The hyperfine ground state of a donor with 33 nuclei

A spin 1/2, S₁, has H = Σ A S₁·I (model values, MHz) with 1 × ³¹P (I = 1/2, A = 60), 2 × ²⁹Si (I = 1/2, A = 10), 6 × ²⁹Si (I = 1/2, A = 6), 12 × ²⁹Si (I = 1/2, A = 4) and 12 × ²⁹Si (I = 1/2, A = 1). Bound the lowest energy E₀.

Bounds are rounded outwards (lower ones down, upper ones up), term by term in the sums for δ. Errors come from the printed bounds.

E₀ is at least the sum of the minima of H's parts, and for spins a ≤ b a dot product lies between −a(b+1) and ab. Nucleus by nucleus, E₀ ≥ −60×(1/2)×(1/2 + 1) − 2×10×(1/2)×(1/2 + 1) − 6×6×(1/2)×(1/2 + 1) − 12×4×(1/2)×(1/2 + 1) − 12×1×(1/2)×(1/2 + 1) = −132.

Call the groups' total spins S₂ to S₆. A star of bonds has no sign problem, so by Perron–Frobenius the ground state has each at its largest size, K = 1/2 for S₂, 2×1/2 = 1 for S₃, 6×1/2 = 3 for S₄, 12×1/2 = 6 for S₅ and 12×1/2 = 6 for S₆. Lieb–Mattis gives its total spin, S = |1/2 + 1 + 3 + 6 + 6 − 1/2| = 16. The collinear state gives E₀ ≤ −(1/2)×(60×1/2 + 10×1 + 6×3 + 4×6 + 1×6) = −44, and group by group E₀ ≥ −60×(1/2)×(1/2 + 1) − 10×(1/2)×(1 + 1) − 6×(1/2)×(3 + 1) − 4×(1/2)×(6 + 1) − 1×(1/2)×(6 + 1) = −84.5.

Slice the couplings into nested layers, each with one coupling to a sum of spins S(…):
  50 S₁·S₂ ≥ −50×(1/2)×(1/2 + 1) = −37.5
  4 S₁·S(2,3) ≥ −4×(1/2)×(3/2 + 1) = −5
  2 S₁·S(2,3,4) ≥ −2×(1/2)×(9/2 + 1) = −5.5
  3 S₁·S(2,3,4,5) ≥ −3×(1/2)×(21/2 + 1) = −17.25
  S₁·S(2…6) ≥ −1×(1/2)×(33/2 + 1) = −8.75
So E₀ ≥ −74.

For spin 1/2 and A > 0 the ground state has every group up and the central spin down, mixed with single flip-flops. Its energy is −ΣAK/2 − δ, where the secular equation reads δ = Σ A²K/(2ΣAK + 2δ − A). Here 2ΣAK = 176 and A²K = 60²×1/2 = 1800, 10²×1 = 100, 6²×3 = 108, 4²×6 = 96, 1²×6 = 6. The right side falls with δ, so upper and lower bounds alternate, starting from half the largest A:
  δ ≤ 30 gives δ ≥ 1800/176 + 100/226 + 108/230 + 96/232 + 6/235 ≥ 10.22 + 0.44 + 0.46 + 0.41 + 0.02 = 11.55
  δ ≥ 11.55 gives δ ≤ 1800/139.1 + 100/189.1 + 108/193.1 + 96/195.1 + 6/198.1 ≤ 12.95 + 0.53 + 0.56 + 0.5 + 0.04 = 14.58
  δ ≤ 14.58 gives δ ≥ 1800/145.16 + 100/195.16 + 108/199.16 + 96/201.16 + 6/204.16 ≥ 12.4 + 0.512 + 0.542 + 0.477 + 0.029 = 13.96
  δ ≥ 13.96 gives δ ≤ 1800/143.92 + 100/193.92 + 108/197.92 + 96/199.92 + 6/202.92 ≤ 12.507 + 0.516 + 0.546 + 0.481 + 0.03 = 14.08
So E₀ ≥ −(176/4 + 14.08) = −58.08, and E₀ ≤ −57.96.

From above, couple spins of sizes a and b to c (a ⊗ b → c), step by step. In a coupled state Sᵢ acts as gᵢS(X) (projection theorem), with g = 1 at first. Joining X to Y adds the energy G times the product S(X)·S(Y), where G = Σ A gᵢgⱼ over the bonds between them:
  Align S(2,3,4,5) to 21/2: g = 1/21 for spin 1/2, 2/21 for spin 1, 2/7 for spin 3 and 4/7 for spin 6.
  S₁ with S(2,3,4,5), 1/2 ⊗ 21/2 → 10: product (110 − 0.75 − 120.75)/2 = −5.75, G = 60×(1/21) + 10×(2/21) + 6×(2/7) + 4×(4/7) = 164/21, energy −943/21; g scales by (0.75 − 5.75)/110 = −1/22 and 23/22.
  S(1…5) with S₆, 10 ⊗ 6 → 16: product (272 − 110 − 42)/2 = 60, G = 1×(−1/22) = −1/22, energy −30/11.
So E₀ ≤ −943/21 − 30/11 < −47.632, with S = 16.

Diagonalizing 6 states certifies −58.060 ≤ E₀ ≤ −58.059 MHz. Measured from the upper end, and relative to the 14.059 that it gains below the collinear state, the errors are 526% for nuclei, 188% for groups, 113% for layers, 0.15% for δ's lower bound on E₀ and 74% for the coupled state. At total Sᶻ = 16, ⟨Sᶻ⟩ ≈ −0.341 for S₁, 0.354 for S₂, 0.996 for S₃, 2.995 for S₄, 5.996 for S₅ and 6.000 for S₆.